Exactly solvable pieces for the SU(6) Heisenberg model on the frustrated bilayer triangular lattice, J = (1, 1, 1/2)

SU(6) spins, each with six colours, sit on the infinite frustrated bilayer triangular lattice. Its 2D cell has two sites (A1, A2), and A1(1,0) is A1 shifted by (1,0) cells. Each cell's 13 bonds form three symmetry classes:
class 1, J₁ = 1: A1–A1(1,0), A1–A1(0,1), A1–A1(1,−1), A2–A2(1,0), A2–A2(0,1), A2–A2(1,−1) (in a layer, making separate nets)
class 2, J₂ = 1: A1–A2 (rungs, making dimers)
class 3, J₃ = 1/2: A1–A2(1,0), A1–A2(−1,0), A1–A2(0,1), A1–A2(0,−1), A1–A2(1,−1), A1–A2(−1,1) (diagonals between the layers, making a connected net)
H = Σ J Pᵢⱼ counts each bond once, and Pᵢⱼ swaps two sites' colours. Bound the ground-state energy per site, e.

Decimal bounds are rounded outwards (lower ones down, upper ones up). Gaps and percentages come from the printed numbers.

Let pₖ be the mean of ⟨P⟩ over class k. The classes have 3, 1/2 and 3 bonds per site, so e = 3p₁ + (1/2)p₂ + (3/2)p₃. An operator inequality on a small piece, averaged over its symmetry copies, constrains p₁, p₂ and p₃ in any state. Minimizing e under such constraints gives a lower bound. A piece's sites are numbered as listed. The sum C of all swaps within a set equals Σ (column − row) over the boxes of its Young diagram, which has at most six rows, and subsets' diagrams combine by the Littlewood–Richardson rule. Diagrams are given by row lengths, in the order of the C terms.

Single bonds allow −1 ≤ p₁, p₂, p₃ ≤ 1, so e ≥ −5, with the optimum p = (−1, −1, −1).

Stars.
(a) On the seven-arm star {A1, A2, A1(1,0), A1(−1,0), A1(0,1), A1(0,−1), A1(1,−1), A1(−1,1)}, P₁₂+P₁₃+P₁₄+P₁₅+P₁₆+P₁₇+P₁₈ = C(1…8) − C(2…8) has minimum −5, at [2,2,1⁴] [2,2,1³] (C = −14, −9) and [3,1⁵] [3,1⁴] (C = −12, −7), and next −4, for example at [2³,1,1] [2³,1] (C = −10, −6). Its bonds 1–3, 1–4, 1–5, 1–6, 1–7, 1–8 (class 1) and 1–2 (class 2) give 6p₁ + p₂ ≥ −5, which the last optimum's −7 violates.
(b) On the 13-arm star {A1, A2, A1(1,0), A1(−1,0), A1(0,1), A1(0,−1), A2(1,0), A2(−1,0), A2(0,1), A2(0,−1), A1(1,−1), A1(−1,1), A2(1,−1), A2(−1,1)}, the sum of the 13 swaps = C(1…14) − C(2…14) has minimum −5, at [3³,2,2,1] [3³,2,2] (C = −17, −12), [3⁴,1,1] [3⁴,1] (C = −15, −10), [4,3,2³,1] [4,3,2³] (C = −14, −9) and others, and next −4. Its six class-1, one class-2 and six class-3 bonds give 6p₁ + p₂ + 6p₃ ≥ −5, which the last optimum's −13 violates.
By (a) and (b), e = (1/4)(6p₁ + p₂) + (1/4)(6p₁ + p₂ + 6p₃) ≥ −5/4 − 5/4 = −5/2, now at p = (−5/6, 0, 0).

Simplices gain nothing, as p = (−5/6, 0, 0) still satisfies all 6 inequalities kept for these pieces, which aren't listed here.

Complete multipartite pieces.
(c) On the complete bipartite graph of 2 + 12 sites {A1, A2, A1(1,0), A1(−1,0), A1(0,1), A1(0,−1), A2(1,0), A2(−1,0), A2(0,1), A2(0,−1), A1(1,−1), A1(−1,1), A2(1,−1), A2(−1,1)}, the sum of the 24 swaps = C(1…14) − C(3…14) − C(1,2) has minimum −10, at [3,3,2⁴] [3,3,2³] [2] (C = −21, −12, 1) and [4,2⁵] [4,2⁴] [2] (C = −19, −10, 1), and next −9, for example at [3³,2,2,1] [3³,2,1] [2] (C = −17, −9, 1). Its twelve class-1 and twelve class-3 bonds give 12p₁ + 12p₃ ≥ −10, which the last optimum's −10 just meets.
They gain nothing, as p = (−5/6, 0, 0) still satisfies all 28 inequalities kept for these pieces. The others aren't listed here.

Pieces with weighted inner bonds gain nothing, as p = (−5/6, 0, 0) still satisfies all 918 inequalities kept for these pieces, which aren't listed here.

Trial states give upper bounds.
A group of n sites, antisymmetrized in n colours, has P = −1 inside. Between groups of n and m sites with s colours in common, ⟨P⟩ = s/(nm).
Colour {A1, A2, A1(−1,0), A1(0,−1), A2(0,−1)} with 1,2,3,4,5 and {A2(0,1), A1(−1,1), A2(−1,1), A1(−1,2), A2(−1,2)} with 1,2,3,4,6, and repeat by (2,−3) and (1,1). Then p₁ = (8 × (−1) + 16 × 4/25 + 6 × 1/5)/30 = −53/375, p₂ = (4 × (−1) + 4/25)/5 = −96/125 and p₃ = (8 × (−1) + 16 × 4/25 + 6 × 1/5)/30 = −53/375, so e ≤ −51/50 = −1.02.
Colour {A1, A2, A1(1,0), A1(0,1), A2(1,0), A2(0,1)} with 1,2,3,4,5,6, and repeat by (1,1) and (1,−2). Then p₁ = (6 × (−1) + 12 × 1/6)/18 = −2/9, p₂ = −1 and p₃ = (6 × (−1) + 12 × 1/6)/18 = −2/9, so e ≤ −3/2 = −1.5.
Random colours have e = 5/6, and the second state gains 7/3 on that.

Each row keeps the pieces above it, except in the last column. Gaps run from the exact fractions above to the −3/2 of the second state, relative to that gain.
pieces added | inequalities kept for these pieces (the strongest for each left side) | e ≥ | gap | e ≥ from these and single bonds
single bonds | 6 | −5.0000 | 150% | −5.0000
stars | 13 | −2.5000 | 43% | −2.5000
simplices | 6 | −2.5000 | 43% | −5.0000
complete multipartite pieces | 28 | −2.5000 | 43% | −3.2500
pieces with weighted inner bonds | 918 | −2.5000 | 43% | −3.4000
The last column also rests on:
  6p₁ + 2p₂ + 3p₃ ≥ −7, from weights 1 (1–3, 1–4, 1–5, 1–6, 1–7, 1–8, 2–3, 2–4, 2–5, 2–6, 2–7, 2–8) and −1 (1–2) on the 8-site piece {A1, A2(1,0), A2, A1(1,0), A1(0,1), A2(0,1), A1(1,−1), A2(1,−1)}
  18p₁ + 2p₂ + 18p₃ ≥ −22, from weights 2 (1–5, 1–6, 1–7, 1–8, 2–5, 2–6, 2–7, 2–8, 3–5, 3–6, 3–7, 3–8, 4–5, 4–6, 4–7, 4–8) and 1 (5–6, 5–7, 5–8, 6–7, 6–8, 7–8) on the 8-site piece {A1(0,1), A2(0,1), A1(1,−1), A2(1,−1), A1, A2, A1(1,0), A2(1,0)}
  for complete multipartite pieces, e = (3/2)p₁ + (1/2)p₂ + (1/8)(12p₁ + 12p₃) ≥ −3/2 − 1/2 − 5/4 = −13/4
  for pieces with weighted inner bonds, e = (9/10)p₁ + (1/5)(6p₁ + 2p₂ + 3p₃) + (1/20)(18p₁ + 2p₂ + 18p₃) ≥ −9/10 − 7/5 − 11/10 = −17/5
Of the inequalities kept in all rows together, 960 aren't printed above, as no bound in the table needs them.

So −2.5000 ≤ e ≤ −1.5000. The second state leaves slack 8/3 in (a) and 4/3 in (b). Multiplied by 1/4 and 1/4, that is 67% and 33% of the gap of 1. With e ≤ −3/2, single bonds and the lettered inequalities force p₁ ≤ 0.000; −0.667 ≤ p₃ ≤ 0.667.

Varying J₃ alone also uses:
  −p₁ + 4p₃ ≥ −3, from weights 2 (1–2, 1–3) and −1 (2–3) on the triangle {A1, A2(1,0), A2(0,1)}
The bound is then a broken line:
J₃ | optimal p | e ≥
0 to 1 | (−5/6, 0, 0) | −5/2
1 to 2 | (−1/15, 0, −23/30) | −1/5 − (23/10)J₃